Bounds on the lowest ²Σ⁺ and ⁴Π levels of BLiH⁶⁺ (line with spacings R and 3R/2, R = 0.8 bohr)

Three electrons move in the continuum around fixed nuclei: Li, B and H lie on a line in that order, with spacings R and 3R/2, where R = 0.8. In atomic units Ĥ = h₁ + h₂ + h₃ + 1/r₁₂ + 1/r₁₃ + 1/r₂₃, with h = −∇²/2 − 3/r_Li − 5/r_B − 1/r_H. Energies omit the nuclear repulsion, 15/0.8 + 5/1.2 + 3/2 ≈ 24.417. The point group is C∞v, of whose rotations about the z axis only multiples of 45° are used to sort the states. In each of the sectors ²Σ⁺ (totally symmetric) and ⁴Π (transforming like x), the levels are E₀ ≤ E₁ ≤ …, with each multiplet counted once. Enclose E₀.

Bounds are rounded outwards (lower ones and ρ down, upper ones up). Percentage gaps come from the printed numbers.

The simplest bound unites the centres. With the hydrogen-like g_A = −∇²/2 − 9/r_A, h = (1/3)g_Li + (5/9)g_B + (1/9)g_H, so dropping the repulsion and filling each g's shells gives at least −91.125 for doublets (1s² 2s) and −60.75 for quartets (1s 2s 2p). The states of h below −1.96 are counted by the eigenvalues above 1 of its Birman–Schwinger kernel. Expanding that in 1950 Sturmians, with a bound on the rest, shows that eigenvalue number 31 is at most 0.966, so there are only 30: 10×σ + 6×π + 3×δ + φ. Gaussian orbitals |i⟩ approximate those, and 3×σ + 2×π more allow for correlation. Bounds on their residuals prove h ≥ Σ eᵢ|i⟩⟨i| − 1.96(1 − P), where P projects on all 37. These are the main ones used below, with their radius about the centre of charge, their mean inverse distance from each kind of centre (which shows where they sit) and their e:

orbital | √⟨r²⟩ | ⟨1/r_Li⟩ | ⟨1/r_B⟩ | ⟨1/r_H⟩ | e
1σ | 0.368 | 1.35 | 4.91 | 0.81 | −17.188
2σ | 0.764 | 3.24 | 1.60 | 0.56 | −10.500
1π | 0.881 | 1.14 | 1.46 | 0.68 | −6.858
3σ | 1.13 | 0.75 | 1.41 | 1.28 | −6.410
4σ | 1.2 | 1.18 | 1.09 | 0.84 | −4.963
5σ | 1.6 | 1.11 | 0.89 | 0.54 | −4.398
2π | 1.4 | 0.95 | 0.91 | 0.68 | −4.302
1δ | 1.5 | 0.74 | 0.81 | 0.55 | −3.789
3π | 1.9 | 0.63 | 0.77 | 0.54 | −3.526
1φ | 2.3 | 0.48 | 0.51 | 0.42 | −2.339

Without repulsion a configuration has its bare energy, the sum of its e. Bazley's projection restores part of the repulsion: by Cauchy–Schwarz, 1/r₁₂ is at least the operator that is (Q r₁₂ Q)⁻¹ on a set Q of orbital pairs and 0 elsewhere. One use of it is to split Ĥ into pairs, as half the sum of hᵢ + hⱼ + 2/rᵢⱼ. Each term is then above −25.258 (³Σ⁺) as a triplet and −29.310 (¹Σ⁺) as a singlet. That gives (3/4)(−25.258 − 29.310) ≥ −40.926 for doublets, which have on average 3/2 pairs of each kind, and (3/2)(−25.258) ≥ −37.887 for quartets, whose three pairs are all triplets. With the three projected repulsions kept together, a state with an electron outside P is only known to lie above the other two electrons' bound plus that electron's −1.96. That is a ceiling on the bounds, at −31.747 − 1.96 = −33.707 for doublets and −26.455 − 1.96 = −28.415 for quartets. With all pairs in Q, the sectors with the lowest bounds are:

sector | lowest configuration | bare | configurations | E₀ ≥
²Σ⁺ | (1σ)² 2σ | −17.188 − 17.188 − 10.500 = −44.876 | 1933 | −39.668
²Π | (1σ)² 1π | −17.188 − 17.188 − 6.858 = −41.234 | 2816 | −36.218
²Δ | (1σ)² 1δ | −17.188 − 17.188 − 3.789 = −38.165 | 2081 | −34.136
²Φ | (1σ)² 1φ | −17.188 − 17.188 − 2.339 = −36.715 | 1402 | ceiling
⁴Π | 1σ 2σ 1π | −17.188 − 10.500 − 6.858 = −34.546 | 1313 | −31.127
⁴Σ⁺ | 1σ 2σ 3σ | −17.188 − 10.500 − 6.410 = −34.098 | 797 | −31.122
⁴Δ | 1σ 2σ 1δ | −17.188 − 10.500 − 3.789 = −31.477 | 955 | −28.888
⁴Σ⁻ | 1σ (1π)² | −17.188 − 6.858 − 6.858 = −30.904 | 667 | ceiling
⁴Φ | 1σ 2σ 1φ | −17.188 − 10.500 − 2.339 = −30.027 | 634 | ceiling

The next bare energies in ²Σ⁺ are (1σ)² 3σ at −40.786, (1σ)² 4σ at −39.339 and (1σ)² 5σ at −38.774. The next bare energies in ⁴Π are 1σ 2σ 2π at −31.990, 1σ 2σ 3π at −31.214 and 1σ 1π 3σ at −30.456. With Q limited to pairs of the lowest orbitals (38 s in all), the ceiling and the first two levels' bounds are:

orbitals | ²Σ⁺ ceiling | E₀ ≥ | E₁ ≥ | ⁴Π ceiling | E₀ ≥ | E₁ ≥
2 | −34.049 | −40.237 | −38.500 | −28.527 | −33.426 | −30.870
4 | −34.039 | −40.227 | −38.490 | −28.527 | −31.415 | −30.870
5 | −33.989 | −40.164 | −36.993 | −28.515 | −31.396 | −30.858
7 | −33.973 | −40.085 | −36.513 | −28.487 | −31.361 | −30.830
13 | −33.967 | −40.075 | −36.502 | −28.486 | −31.293 | −29.350
18 | −33.947 | −40.046 | −36.431 | −28.479 | −31.282 | −29.329
30 | −33.934 | −40.016 | −36.403 | −28.471 | −31.256 | −29.300
33 | −33.910 | −39.967 | −36.377 | −28.463 | −31.226 | −29.268
37 | −33.707 | −39.668 | −36.103 | −28.415 | −31.127 | −29.217

For a normalized ψ of K symmetrized correlated Gaussians, λ = ⟨Ĥ⟩ is an upper bound and r = (Ĥ − λ)ψ is the residual. If λ < ρ ≤ E₁, then (Ĥ − E₀)(Ĥ − ρ) ≥ 0, which gives Temple's E₀ ≥ λ − ‖r‖²/(ρ − λ). Even with half its kinetic energy, h is certified to stay above −32. So with T the electrons' kinetic energy and any s > 0, Ĥ + c ≥ (T + s)/2 for c = 96 + s/2. Dividing the product by Ĥ + c discounts the residual's short wavelengths, and gives the weighted bound E₀ ≥ λ − μ(ρ + c)/(ρ − λ) for a certified μ ≥ 2⟨r|(T + s)⁻¹|r⟩. Both norms are rounded up far enough to cover the rounding of λ.

²Σ⁺ has ρ = −36.11, s = 20 and c = 106:

K | λ | ‖r‖² | μ | Temple's bound | weighted bound | seconds
4 | −38.273 | 350 | 1.68 | −200.1 | −92.557 | 0.1
8 | −39.019 | 198 | 0.406 | −107.1 | −48.774 | 0.4
16 | −39.225 | 122 | 0.154 | −78.4 | −42.681 | 0.8
32 | −39.300 | 77.7 | 0.0445 | −63.7 | −40.275 | 2.5
64 | −39.317 | 43.4 | 0.0118 | −52.9 | −39.575 | 8.5
128 | −39.3223 | 22.4 | 0.00236 | −46.30 | −39.3737 | 33
256 | −39.3231 | 10.1 | 0.000485 | −42.47 | −39.3337 | 120

In the last row ρ − λ = 3.2131, so the weighted bound subtracts 0.000485·69.89/3.2131 ≤ 0.0106.

⁴Π has ρ = −29.217, s = 20 and c = 106 (its Gaussians also reach ⁴Φ, which Bazley's bound puts above −28.415):

K | λ | ‖r‖² | μ | Temple's bound | weighted bound | seconds
4 | −30.518 | 158 | 0.563 | −152.0 | −63.746 | 0.2
8 | −30.824 | 121 | 0.301 | −106.2 | −45.206 | 0.8
16 | −30.978 | 84.5 | 0.119 | −79.0 | −36.167 | 2.7
32 | −31.034 | 50.8 | 0.0407 | −59.0 | −32.754 | 7.2
64 | −31.050 | 32.5 | 0.0119 | −48.8 | −31.549 | 20
128 | −31.055 | 15.1 | 0.00289 | −39.28 | −31.176 | 71
256 | −31.0562 | 8.92 | 0.000743 | −35.91 | −31.0873 | 270

In the last row ρ − λ = 1.8392, so the weighted bound subtracts 0.000743·76.783/1.8392 ≤ 0.0311.

Here are the lower bounds together. In brackets is each one's gap to the best upper bound, relative to the ionization energy (the ion's ground energy, from a separate trial function, less this level's upper bound: −31.479 + 39.323 = 7.844 for ²Σ⁺) and the mean electron repulsion (3.318 for ⁴Π).

method | ²Σ⁺ | ⁴Π
united centres | −91.125 (660%) | −60.75 (895%)
bare | −44.876 (71%) | −34.546 (105%)
pairs | −40.926 (20%) | −37.887 (206%)
Bazley, 37 orbitals | −39.668 (4.4%) | −31.127 (2.1%)
Temple | −42.47 (40%) | −35.91 (146%)
weighted | −39.3337 (0.14%) | −31.0873 (0.94%)
E₀ ∈ | [−39.3337, −39.3231] | [−31.0873, −31.0562]

⁴Π − ²Σ⁺ is in [8.2358, 8.2775], and the first row whose bound on ⁴Π proves that order is "bare". Adding at least 24.416 for the centres puts ²Σ⁺ above −14.918, at least 11.554 above separated ground-state B³⁺ + Li²⁺ + H⁺ (at most −(5 − 5/16)² − 9/2 ≤ −26.472, by a screened 1s² trial function). Adding at least 24.416 for the centres puts ⁴Π above −6.672, at least 10.828 above separated ground-state B⁴⁺ + Li²⁺ + H (−25/2 − 9/2 − 1/2 = −17.5). The lowest doublet is ²Σ⁺, as the same methods give ²Π ≥ −36.218, ²Δ ≥ −34.136 and at least −33.707 in every other sector. With only ⁴Σ⁺ ≥ −31.122 from Bazley's projection, this does not prove ⁴Π to be the lowest quartet. The last trial functions have these means, which are not bounds (Σ runs over the electrons or their pairs, and equivalent centres are averaged):

state | kinetic energy | r₁₂ | Σ1/rᵢⱼ | Σ1/r_Li | Σ1/r_B | Σ1/r_H
²Σ⁺ | 28.577 | 0.787 | 5.283 | 5.877 | 10.677 | 2.168
⁴Π | 22.640 | 1.06 | 3.318 | 5.564 | 7.659 | 2.026